The Hartree–Fock weight in the pentadienyl anion, from energy moments

The pentadienyl anion, C₅H₇⁻, is the planar all-trans zigzag CH₂–CH–CH–CH–CH₂, numbered 1 to 5 in that order. Its chain bonds lie in the yz plane at ±30° to +y, with the even atoms towards +z, and all its angles are 120°. Its bonds, and their symmetric copies, are C1–C2 = 1.39, C2–C3 = 1.43 and C–H = 1.09 Å. Ĥ is the Coulomb Hamiltonian of 6 π electrons (32 more are frozen) in 5 orbitals: π₁² π₂² π₃² of Hartree–Fock (RHF) in cc-pVDZ, and the 2 virtual π combinations closest to the STO-3G space. Its rounded integrals define a finite-basis problem, not the continuum one. Energies are in mEh, with totals counted from E(RHF) = −193.325 Eh. The Fock levels are π₁ −247 (31% on C3), π₂ −162 (29% each on C1 and C5), π₃ −9 (39% on C3), π₄ 455 (29% each on C2 and C4) and π₅ 594 (30% on C3). Percentages are uncertified weights of orbitals on atoms and, below, of vectors in excitations i → a of the RHF determinant (only the largest are listed).

ψ is the lowest of 28 ¹A₁ states (in C₂v), with energy E₀. Bound w = |⟨Φ|ψ⟩|², for the RHF determinant Φ, from its Lanczos coefficients a_k (diagonal) and b_k, which encode its energy moments, and a sharp floor under the second level. Bounds are rounded outwards. Widths are taken from the printed bounds; other table entries, intermediate steps and diagnostics use unrounded values.

As exceptions, (V/D)², the share of the variance and the share of the slack come from the printed numbers.

The second ¹A₁ level (49% π₃ → π₅), rounded down, is β = 293. A verified Cholesky factorization of Ĥ − β plus a rank-one term proves that only ψ lies below it (this step needs the whole matrix, and is not timed below). So w is Φ's whole weight below 293. These are the heaviest excitations in ψ, each with the norm V and mean energy D of its part of ĤΦ, and the first-order weight (V/D)² (all uncertified):
excitation | coupling V | energy D | (V/D)² | weight in ψ
π₁ π₂ → π₄ π₅ | 85 | 1159 | 0.0054 | 0.0098
π₂² → π₄² | 71 | 797 | 0.0079 | 0.0077
π₃² → π₄² | 59 | 580 | 0.010 | 0.0077
π₂ π₃ → π₄ π₅ | 60 | 951 | 0.0040 | 0.0063
π₃² → π₅² | 58 | 801 | 0.0052 | 0.0035

Their V² make up 72% of the variance, b₁² = 177.08². With a₁ = 0, Cantelli's inequality gives w ≥ 293²/(293² + 177.08²) ≈ 0.732. Next, a₂ = 863.30, so the Ritz values are 431.65 ∓ √(431.65² + 177.08²) = −34.91 and 898.21. As E₀ is below the first, averaging (Ĥ − 898.21)² in Φ gives w ≤ (177.08² + 898.21²)/933.12² ≈ 0.963 (Gauss). For the other side, the pivots of the Lanczos matrix minus β start from d₁ = −293, with d₂ = 863.30 − 293 + 177.08²/293 = 677.3. Closing the chain with a* = β + b₂²/d₂ = 293 + 260.51²/677.3 = 393.2 makes β an eigenvalue, with the levels −41.9, 293 and 1005.3 (Gauss–Radau) and the lowest eigenvector (1, −0.2364, 0.1415). No spectrum with these moments has less weight below β (Chebyshev–Markov–Stieltjes), so w ≥ 1/(1 + 0.2364² + 0.1415²) ≈ 0.929.

Repeating this for 6 steps (0.3 ms to find a_k and b_k), the lowest levels also enclose E₀ (Lehmann, Ritz). The last column uses the uncertified w = 0.95331:
k | a_k | b_k | d_k | a* | E₀ ≥ | E₀ ≤ | w ≥ | w ≤ | width/(1 − w)
1 | 0 | 177 | −293 | 186 | −107.1 | 0 | 0.732 | 1 | 5.7
2 | 863 | 261 | 677 | 393 | −41.9 | −34.9 | 0.929 | 0.963 | 0.73
3 | 1294 | 531 | 901 | 606 | −38.0 | −36.9 | 0.9500 | 0.9569 | 0.15
4 | 1102 | 435 | 496 | 674 | −37.62 | −37.41 | 0.9526 | 0.9544 | 0.039
5 | 1039 | 390 | 365 | 711 | −37.568 | −37.532 | 0.95313 | 0.95353 | 0.0086
6 | 1305 | 413 | 594 | 580 | −37.5550 | −37.5495 | 0.953281 | 0.953353 | 0.0015

At k = 3, 48% of the slack is in the lower bound, whose spectrum puts 0.013 at 293. The true second level has 0.0011, and the heaviest excited levels have 0.0056 at 368 (45% π₂ → π₄), 0.015 at 766 (45% π₂ π₃ → π₄ π₅) and 0.0067 at 795 (21% π₂ π₃ → π₄ π₅), uncertified. Lowering β to 128 or 29 would leave w ≥ 0.936 or 0.862. Knowing E₀ = −37.55 would give Eckart's w ≥ 293/330.55 ≈ 0.886, and Gordon's w ≤ 1/(1 + (37.55/177.08)²) ≈ 0.957, and then [0.9496, 0.9544] at k = 2, [0.95276, 0.95352] at k = 3 and [0.95321, 0.95334] at k = 4.

Varying C1–C2, with new orbitals each time:
C1–C2 | b₁ | a₂ | b₂ | β | w ≥ (Cantelli) | w at k = 2 | w later | heaviest excitation
1.20 Å | 178 | 1004 | 247 | 379 | 0.820 | [0.955, 0.972] | [0.9656, 0.9686] at k = 3 | 0.85% π₁ π₂ → π₄ π₅
1.39 Å | 177 | 863 | 261 | 293 | 0.732 | [0.929, 0.963] | [0.9526, 0.9544] at k = 4 | 0.98% π₁ π₂ → π₄ π₅
1.50 Å | 177 | 808 | 268 | 251 | 0.668 | [0.909, 0.959] | [0.9431, 0.9463] at k = 4 | 1.1% π₃² → π₄²
1.70 Å | 175 | 743 | 280 | 196 | 0.555 | [0.871, 0.953] | [0.9262, 0.9284] at k = 5 | 1.7% π₃² → π₄²

So w falls at each step from 1.20 Å to 1.70 Å.